A two-dimensional donor in a disc with a magnetic field: Temple and Lehmann bounds

In effective atomic units, H = ½(−i∇ + A)² − 1/r acts in the 2D continuum region r < 8, with ψ = 0 at r = 8. The vector potential A_φ = 0.05r describes a uniform field B = 0.1. States go as e^(imφ). Enclose E, the lowest level with m = −2. Levels are counted within that sector.

Bounds, including intermediate ones, are rounded outwards (lower ones down, upper ones up). Gaps and percentages come from the printed numbers.

If E < ρ ≤ E₂, the second level, then (H − E)(H − ρ) ≥ 0. That gives Temple's E ≥ ⟨H⟩ − variance/(ρ − ⟨H⟩) whenever ⟨H⟩ < ρ. Here ½(m/r + A_φ)² = 2/r² − 0.1 + 0.00125r². The terms −0.1 + 0.00125r² are at least −0.1. Removing the wall at r = 8 lowers every level, to the Coulomb level n = 2 + 3/2 = 7/2, so E₂ ≥ −1²/(2·3.5²) − 0.1 ≥ −0.1409. A share 0.38 of the kinetic energy holds −1/r above its level n = 5/2, −0.08/0.38. The other 0.62 sees the empty cavity, whose second level exceeds 0.5535, so E₂ ≥ 0.62·0.5535 − 0.08/0.38 − 0.1 ≥ 0.03264. The tangent 1/r ≤ (39/32)/r² + 8/39 turns the empty cavity's Bessel order 2 into 5/4. That function's second positive zero exceeds 7.372, so E₂ ≥ 7.372²/128 − 8/39 − 0.1 ≥ 0.1194. Rounding down, take ρ = 0.11.

Put r = 8x and write the radial function as r² f(x). On 0 < x < 1,
  Hf = [−25x f″ − 125f′ − (400 + 320x − 256x³)f]/(3200x).
The measure is x⁵ dx, and f needs f(1) = 0. The first three basis functions are
  f₁ = 1 − x,  Hf₁ = −(11/128)/x + 1/40 + (1/10)x + (2/25)x² − (2/25)x³
  f₂ = x − x²,  Hf₂ = −(5/128)/x − 1/32 + (1/40)x + (1/10)x² + (2/25)x³ − (2/25)x⁴
  f₃ = x² − x³,  Hf₃ = −3/32 + (5/128)x + (1/40)x² + (1/10)x³ + (2/25)x⁴ − (2/25)x⁵
i, j | ⟨fᵢ, fⱼ⟩ | ⟨fᵢ, Hfⱼ⟩ | ⟨Hfᵢ, Hfⱼ⟩
1, 1 | 1/168 | −527/2016000 | 424207/2252800000
1, 2 | 1/252 | −1091/22176000 | ≈2.04343332e-4
2, 2 | 1/360 | 169/1848000 | ≈2.41210853e-4
1, 3 | 1/360 | 443/9856000 | ≈2.19864050e-4
2, 3 | 1/495 | 11419/76876800 | ≈2.72454218e-4
3, 3 | 1/660 | 5479/28828800 | ≈3.16980978e-4

Alone, f₁ has ⟨H⟩ = −527/12000 ≈ −0.044 and variance 0.02971. Subtracting 0.02971/0.154 ≈ 0.193 gives E ≥ −0.237.
The 2×2 secular equation ε² − 0.265023ε − 0.0334365 ≈ 0 has roots −0.093310 and 0.35834 (rounded up), so E ≤ −0.093310. Lehmann's vector, which maximizes the Temple bound, is near
  f = 4f₁ − 3f₂ = 4 − 7x + 3x²,
  Hf = −(29/128)/x + 31/160 + (13/40)x + (1/50)x² − (14/25)x³ + (6/25)x⁴,
with ⟨H⟩ = −12079/138600 ≈ −0.0872 and variance 0.003585. Subtracting 0.003585/0.1972 ≈ 0.0182 gives E ≥ −0.1054.
The 3×3 secular equation ε³ − 1.16311ε² + 0.0918492ε + 0.0214594 ≈ 0 has roots −0.098989, 0.20510 and 1.0571 (rounded up), so E ≤ −0.098989. Lehmann's vector is near
  f = 9f₁ − 14f₂ + 6f₃ = 9 − 23x + 20x² − 6x³,
  Hf = −(29/128)/x + 1/10 + (251/320)x − (53/100)x² − (31/25)x³ + (8/5)x⁴ − (12/25)x⁵,
with ⟨H⟩ ≈ −0.098470 and variance 3.5665e-4. Subtracting 3.5665e-4/0.20847 ≈ 0.001711 gives E ≥ −0.10019.

More polynomials close the gap, which is given relative to Δ = E₂ − E ≈ 0.300:
functions | Ritz upper | Temple with Ritz's vector | Lehmann lower | gap/Δ | seconds
1 | −0.04 | −0.24 | −0.24 | 0.67 | 0.001
2 | −0.093 | −0.130 | −0.106 | 0.043 | 0.002
3 | −0.0989 | −0.1020 | −0.1002 | 0.0043 | 0.003
4 | −0.099198 | −0.099238 | −0.099217 | 6.3e-5 | 0.004
6 | −0.099199575 | −0.099199600 | −0.099199590 | 5.0e-8 | 0.006

The lower bound that each floor gives, with three functions (the last is min Hψ/ψ for a polynomial with one node):
floor | ρ | Lehmann
free atom | −0.1409 | no bound
shared kinetic energy | 0.03264 | −0.10103
inverse-square tangent | 0.1194 | −0.10009
local energy | 0.2 | −0.09940
At ρ = 0.11, raising the lower bound from −0.1002 to −0.099199590 closes 77% of the 3-function gap.

Local-energy bounds on the lowest level at five values of m:
m | lower | upper
1 | −0.15761 | −0.15760
0 | −1.99954 | −1.99953
−1 | −0.25761 | −0.25760
−2 | −0.09920 | −0.09919
−3 | −0.00061 | −0.00060
So E lies above the lowest levels of m = 1, 0 and −1, and below every level of m = −3.